Order of two Bloch levels at k = (1/2, 0, 0) in a base-centred orthorhombic lattice with space group Amm2

A particle in the infinite continuum has H = −∇² + V, with

V = 0.6 C₁ − 0.8 C₂ + 0.6 C₃
C₁ = cos y cos z
C₂ = cos x cos y cos z
C₃ = cos x cos y sin z

The coordinates are the phases bᵢ·r of the conventional cell's reciprocal basis, so ∇² = ∂x² + 0.75∂y² + 1.25∂z², with energies in units of ħ²b₁²/2m. Reciprocal vectors G = (h, j, l) have integer entries with j + l even, and |G|² = h² + 0.75j² + 1.25l².

At Bloch vector k = (1/2, 0, 0), sector A is even under (x, y, z) → (−x, y, z) and (−x, −y, z). Sector B is odd under (−x, y, z) and (−x, −y, z). Bound their lowest levels, E_A and E_B, and Δ = E_B − E_A.

Bounds are rounded outwards (lower ones down, upper ones up). Percentages, and bounds on Δ for this V, come from the printed numbers.

Term by term V ≥ −(0.6×1 + 0.8×1 + 0.6×1) = −2, and subdividing the cell proves V ≥ v = −1.53.

Sector A has symmetrized waves of kinetic energy 0.25, 2.25, 2.25, …, of which 16 are needed.

function | kinetic energy t | mean square
f₁ = cos(x/2) | 0.25 | 1/2
f₂ = cos(3x/2) | 2.25 | 1/2
f₃ = cos(x/2) cos y cos z | 2.25 | 1/8
f₄ = cos(x/2) cos y sin z | 2.25 | 1/8
f₅ = cos(x/2) cos 2y | 3.25 | 1/4
f₆ = cos(3x/2) cos y cos z | 4.25 | 1/8
f₇ = cos(3x/2) cos y sin z | 4.25 | 1/8
f₈ = cos(3x/2) cos 2y | 5.25 | 1/4
f₉ = cos(x/2) cos 2z | 5.25 | 1/4
f₁₀ = cos(x/2) sin 2z | 5.25 | 1/4
f₁₁ = cos(3x/2) cos 2z | 7.25 | 1/4
f₁₂ = cos(3x/2) sin 2z | 7.25 | 1/4
f₁₃ = cos(x/2) cos 2y cos 2z | 8.25 | 1/8
f₁₄ = cos(x/2) cos 2y sin 2z | 8.25 | 1/8
f₁₅ = cos(3x/2) cos 2y cos 2z | 10.25 | 1/8
f₁₆ = cos(3x/2) cos 2y sin 2z | 10.25 | 1/8

C₁f₁ = f₃
C₂f₁ = (1/2) f₃ + (1/2) f₆
C₃f₁ = (1/2) f₄ + (1/2) f₇
Vf₁ = 0.2 f₃ + 0.3 f₄ − 0.4 f₆ + 0.3 f₇
C₁f₄ = (1/4) f₁₀ + (1/4) f₁₄
C₂f₄ = (1/8) f₁₀ + (1/8) f₁₂ + (1/8) f₁₄ + (1/8) f₁₆
C₃f₄ = (1/8) f₁ + (1/8) f₂ + (1/8) f₅ + (1/8) f₈ − (1/8) f₉ − (1/8) f₁₁ − (1/8) f₁₃ − (1/8) f₁₅
Vf₄ = 0.075 f₁ + 0.075 f₂ + 0.075 f₅ + 0.075 f₈ − 0.075 f₉ + 0.05 f₁₀ − 0.075 f₁₁ − 0.1 f₁₂ − 0.075 f₁₃ + 0.05 f₁₄ − 0.075 f₁₅ − 0.1 f₁₆

So f₁ has energy θ = 0.25, and squared couplings (after normalization) w₃ = 0.2²/4 = 0.01, w₄ = 0.3²/4 = 0.0225, w₆ = 0.4²/4 = 0.04 and w₇ = 0.3²/4 = 0.0225. Orthogonal to f₁ and f₄, H ≥ t + v ≥ 2.25 − 1.53 = 0.72. So E = 0.1948 is a lower bound if the Schur complement of H − E on f₁ and f₄ is nonnegative. Each other function lowers that by at most the product of its couplings over t + v − E, which leaves 1/2 × [[a, b], [b, c]], with
a = 0.0552 − 0.01/0.5252 − 0.0625/2.5252 ≥ 0.0114
c = 0.5138 − 0.005625/0.5252 − 0.0028125/1.5252 − 0.006875/3.5252 − 0.0078125/5.5252 − (13/6400)/6.5252 − (1/256)/8.5252 ≥ 0.49711
b = 0.075
As a > 0 and ac ≥ b², E_A ≥ 0.1948. From above, f₁ + u f₄ has energy (0.25 + 0.15 u + 0.5625 u²)/(1 + 0.25 u²), and u = −0.15 gives E_A ≤ 0.2389.

Sector B starts at t = 0.25, 2.25, 2.25, …, of which 16 are needed.

function | t | mean square
g₁ = sin(x/2) | 0.25 | 1/2
g₂ = sin(3x/2) | 2.25 | 1/2
g₃ = sin(x/2) cos y sin z | 2.25 | 1/8
g₄ = sin(x/2) cos y cos z | 2.25 | 1/8
g₅ = sin(x/2) cos 2y | 3.25 | 1/4
g₆ = sin(3x/2) cos y sin z | 4.25 | 1/8
g₇ = sin(3x/2) cos y cos z | 4.25 | 1/8
g₈ = sin(3x/2) cos 2y | 5.25 | 1/4
g₉ = sin(x/2) sin 2z | 5.25 | 1/4
g₁₀ = sin(x/2) cos 2z | 5.25 | 1/4
g₁₁ = sin(3x/2) sin 2z | 7.25 | 1/4
g₁₂ = sin(3x/2) cos 2z | 7.25 | 1/4
g₁₃ = sin(x/2) cos 2y sin 2z | 8.25 | 1/8
g₁₄ = sin(x/2) cos 2y cos 2z | 8.25 | 1/8
g₁₅ = sin(3x/2) cos 2y sin 2z | 10.25 | 1/8
g₁₆ = sin(3x/2) cos 2y cos 2z | 10.25 | 1/8

C₁g₁ = g₄
C₂g₁ = −(1/2) g₄ + (1/2) g₇
C₃g₁ = −(1/2) g₃ + (1/2) g₆
Vg₁ = −0.3 g₃ + g₄ + 0.3 g₆ − 0.4 g₇
C₁g₄ = (1/4) g₁ + (1/4) g₅ + (1/4) g₁₀ + (1/4) g₁₄
C₂g₄ = −(1/8) g₁ + (1/8) g₂ − (1/8) g₅ + (1/8) g₈ − (1/8) g₁₀ + (1/8) g₁₂ − (1/8) g₁₄ + (1/8) g₁₆
C₃g₄ = −(1/8) g₉ + (1/8) g₁₁ − (1/8) g₁₃ + (1/8) g₁₅
Vg₄ = 0.25 g₁ − 0.1 g₂ + 0.25 g₅ − 0.1 g₈ − 0.075 g₉ + 0.25 g₁₀ + 0.075 g₁₁ − 0.1 g₁₂ − 0.075 g₁₃ + 0.25 g₁₄ + 0.075 g₁₅ − 0.1 g₁₆

Here θ = 0.25, and w₃ = 0.3²/4 = 0.0225, w₄ = 1²/4 = 0.25, w₆ = 0.3²/4 = 0.0225 and w₇ = 0.4²/4 = 0.04. Keeping g₁ and g₄, with E = 0.066 below 2.25 − 1.53:
a = 0.184 − 0.0225/0.654 − 0.0625/2.654 ≥ 0.126
c = 0.546 − 0.01/0.654 − 0.03125/1.654 − 0.0390625/3.654 − 0.0078125/5.654 − (109/6400)/6.654 − (1/256)/8.654 ≥ 0.4967
b = 0.25
As a > 0 and ac ≥ b², E_B ≥ 0.066. From above, g₁ + u g₄ has energy (0.25 + 0.5 u + 0.5625 u²)/(1 + 0.25 u²), and u = −0.47 gives E_B ≤ 0.132.

So far −0.1729 ≤ Δ ≤ −0.0628, which already puts B lower. Now let P project on a sector's n functions of least kinetic energy, listed above or not. Ritz's upper bound ignores the rest. Schur's lower bound keeps the couplings to them, but lowers V to −1.53 among them. Aronszajn's lowers W = V + 1.53 ≥ 0 to WP(PWP)⁻¹PW, and also bounds the second level, which Temple's inequality needs.

sector | n | Ritz (upper) | Schur | Aronszajn | Temple | (upper − best lower)/splitting | time
A | 1 | 0.250 | 0.166 | 0.170 | 0.047 | 67% | 5 ms
A | 4 | 0.234 | 0.208 | 0.209 | 0.191 | 21% | 5 ms
A | 10 | 0.21823 | 0.21797 | 0.21797 | 0.21733 | 0.22% | 5 ms
A | 24 | 0.218039 | 0.218020 | 0.218020 | 0.217928 | 0.016% | 6 ms
A | 62 | 0.21802278 | 0.21802277 | 0.21802277 | 0.21802268 | 8.4×10⁻⁶% | 12 ms
B | 1 | 0.25 | −0.11 | −0.06 | −0.47 | 259% | 4 ms
B | 4 | 0.121 | 0.087 | 0.090 | 0.063 | 26% | 5 ms
B | 10 | 0.0998 | 0.0981 | 0.0981 | 0.0939 | 1.4% | 5 ms
B | 24 | 0.098430 | 0.098393 | 0.098394 | 0.098216 | 0.030% | 6 ms
B | 62 | 0.09839739 | 0.09839735 | 0.09839735 | 0.09839699 | 3.3×10⁻⁵% | 11 ms

Hence −0.11962543 ≤ Δ ≤ −0.11962538, and B is lower. Among all the levels at this k (uncertified), E_A is band 2 and E_B is band 1.

First-order perturbation theory gives Δ = 0, missing the splitting. Second order gives 0.25 − 0.0325/2 − 0.0625/4 ≈ 0.218125 for A, which is provably too high, by about 0.085% of |Δ|. For B it gives 0.25 − 0.2725/2 − 0.0625/4 ≈ 0.098125, which is provably too low, by about 0.23% of |Δ|.

With λV in place of V, the two unrounded second-order sums predict Δ ≈ −0.12 λ².

λ | predicted | certified Δ
−1 | −0.120 | [−0.120, −0.119]
0.25 | −0.00750 | [−0.00750, −0.00749]
0.5 | −0.0300 | [−0.0300, −0.0299]
1 | −0.120 | [−0.120, −0.119]
2 | −0.480 | [−0.465, −0.464]
4 | −1.92 | [−1.54, −1.53]